Which solvable potential comes closest to the smeared Cornell potential for bottomonium?

In the continuum in three dimensions, H = −0.2∇² + V(r), in GeV and GeV⁻¹, for two quarks of mass 5, with V(r) = −0.6 erf(2r)/r + 0.18r. With n radial nodes, bound the levels (n = 2, ℓ = 1), (n = 0, ℓ = 4), (n = 3, ℓ = 0) and (n = 0, ℓ = 6) by pointwise comparison with solvable potentials. Errors, in brackets, are relative to the kinetic energy.

Bounds are rounded outwards (lower ones down, upper ones up). Errors and the gap come from the printed numbers.

Let U be V plus the centrifugal term. If U − W ≥ c everywhere, min–max puts each level above c plus W's level, and U − W ≤ c puts it below. Each c is proved in interval arithmetic, for rounded parameters. Only some of the forms tried are listed. On each side the last is the best, leaving aside any that barely improves on a simpler one. Errors are measured from the middle of the node count's interval.

For n = 2, ℓ = 1, U = −0.6 erf(2r)/r + 0.18r + 0.4/r², and a validated node count gives 0.9458 < E < 0.9459, with a kinetic energy near 0.457.
- The Coulomb form, W = 0.2[s(s − 1)/r² − b/r], has the level 0.2[−b²/(2n + 2s)²]. With s = 2 and b = 10.9: W = 0.4/r² − 2.18/r and U − W ≥ 1.0665, tightest at r ≈ 3.0. Adding 0.2[−(10.9/8)²] ≈ −0.3713 gives E ≥ 0.695 (55%).
- The Pöschl–Teller form, W = 0.2[α²s(s − 1)/sinh²(αr) − α²b(b + 1) sech²(αr)], has the level 0.2[−α²(b − s − 2n)²] if b > s + 2n. With α = 0.24, s = 1.52 and b = 11: W = 0.009105408/sinh²(0.24r) − 1.52064 sech²(0.24r) and U − W ≥ 1.2538, tightest at r ≈ 0.86 and 4.7. Adding 0.2[−(0.24·5.48)²] ≈ −0.3460 gives E ≥ 0.907 (8.5%).
- From below, the search found no gain from moving s away from 2 in the Coulomb form.
- The oscillator form, W = 0.2[s(s − 1)/r² + b²r²], has the level 0.2[b(4n + 2s + 1)]. With s = 2 and b = 0.352: W = 0.4/r² + 0.0247808r² and U − W ≤ 0.1763, tightest at r ≈ 4.3. Adding 0.2[0.352·13] ≈ 0.9152 gives E ≤ 1.092 (32%).
- The trigonometric Rosen–Morse form, W = 0.2[s(s − 1)α²/sin²(αr) − bα cot(αr)], has the level 0.2[−b²/(2n + 2s)² + α²(n + s)²] inside a wall at π/α. With α = 0.35, s = 2.58 and b = 7.63: W = 0.0998718/sin²(0.35r) − 0.5341 cot(0.35r) and U − W ≤ 0.5968, tightest at r ≈ 0.98 and 4.8. Adding 0.2[1.603² − (7.63/9.16)²] ≈ 0.3752 gives E ≤ 0.972 (5.7%).
- From above, the search found no gain from moving s away from 2 in the oscillator form.
The gap is 14%. This is how far the two best curves lie from U:
r | 0.66 | 2 | 4.5 | 5.5 | 6.5
probability inside r | 2% | 15% | 52% | 86% | 98%
Pöschl–Teller, below | 0.0537 | 0.0874 | 0.0012 | 0.0155 | 0.0780
trigonometric Rosen–Morse, above | 0.0469 | 0.0433 | 0.0025 | 0.0137 | 0.1353

For n = 0, ℓ = 4, U = −0.6 erf(2r)/r + 0.18r + 4/r², and a validated node count gives 0.91509 < E < 0.91510, with a kinetic energy near 0.420.
- Coulomb, with s = 5 and b = 14.1: W = 4/r² − 2.82/r and U − W ≥ 1.2642, tightest at r ≈ 3.5. Adding 0.2[−(14.1/10)²] ≈ −0.3976 gives E ≥ 0.866 (12%).
- Pöschl–Teller, with α = 0.15, s = 4.39 and b = 18.5: W = 0.06696945/sinh²(0.15r) − 1.623375 sech²(0.15r) and U − W ≥ 1.80914, tightest at r ≈ 4.7. Adding 0.2[−(0.15·14.11)²] ≈ −0.89591 gives E ≥ 0.9132 (0.45%).
- Oscillator, with s = 5 and b = 0.381: W = 4/r² + 0.0290322r² and U − W ≤ 0.1069, tightest at r ≈ 3.8. Adding 0.2[0.381·11] ≈ 0.8382 gives E ≤ 0.946 (7.4%).
- Trigonometric Rosen–Morse, with α = 0.27, s = 5.91 and b = 13.2: W = 0.423083898/sin²(0.27r) − 0.7128 cot(0.27r) and U − W ≤ 0.65759, tightest at r ≈ 4.4. Adding 0.2[1.5957² − (13.2/11.82)²] ≈ 0.25983 gives E ≤ 0.9175 (0.57%).

For n = 3, ℓ = 0, U = −0.6 erf(2r)/r + 0.18r, and a validated node count gives 1.0532 < E < 1.0533, with a kinetic energy near 0.481.
- Pöschl–Teller, with α = 0.3, s = 0.8 and b = 10.1: W = −0.00288/sinh²(0.3r) − 2.01798 sech²(0.3r) and U − W ≥ 1.1451, tightest at r ≈ 0.40 and 4.9. Adding 0.2[−(0.3·3.3)²] ≈ −0.1960 gives E ≥ 0.949 (22%).
- Oscillator, with s = 1 and b = 0.33: W = 0.02178r² and U − W ≤ 0.2373, tightest at r ≈ 4.7. Adding 0.2[0.33·15] ≈ 0.9900 gives E ≤ 1.228 (36%).
- Trigonometric Rosen–Morse, with α = 0.35, s = 1.84 and b = 7.09: W = 0.0378672/sin²(0.35r) − 0.4963 cot(0.35r) and U − W ≤ 0.655, tightest at r ≈ 0.62 and 5.4. Adding 0.2[1.694² − (7.09/9.68)²] ≈ 0.4666 gives E ≤ 1.122 (14%).

For n = 0, ℓ = 6, U = −0.6 erf(2r)/r + 0.18r + 8.4/r², and a validated node count gives 1.20440 < E < 1.20441, with a kinetic energy near 0.490.
- Coulomb, with s = 7 and b = 21.7: W = 8.4/r² − 4.34/r and U − W ≥ 1.6409, tightest at r ≈ 4.6. Adding 0.2[−(21.7/14)²] ≈ −0.4805 gives E ≥ 1.160 (9.1%).
- Pöschl–Teller, with α = 0.12, s = 6.38 and b = 25.6: W = 0.098854272/sinh²(0.12r) − 1.9611648 sech²(0.12r) and U − W ≥ 2.26699, tightest at r ≈ 5.7. Adding 0.2[−(0.12·19.22)²] ≈ −1.06390 gives E ≥ 1.2030 (0.29%).
- Oscillator, with s = 7 and b = 0.326: W = 8.4/r² + 0.0212552r² and U − W ≤ 0.2494, tightest at r ≈ 4.8. Adding 0.2[0.326·15] ≈ 0.9780 gives E ≤ 1.228 (4.8%).
- Trigonometric Rosen–Morse, with α = 0.21, s = 8.48 and b = 21.1: W = 0.559456128/sin²(0.21r) − 0.8862 cot(0.21r) and U − W ≤ 0.88139, tightest at r ≈ 5.6. Adding 0.2[1.7808² − (21.1/16.96)²] ≈ 0.32469 gives E ≤ 1.2061 (0.35%).

By these comparisons, the step from (n = 0, ℓ = 4) up to (n = 2, ℓ = 1) is between −0.011 and 0.059, which leaves their order open.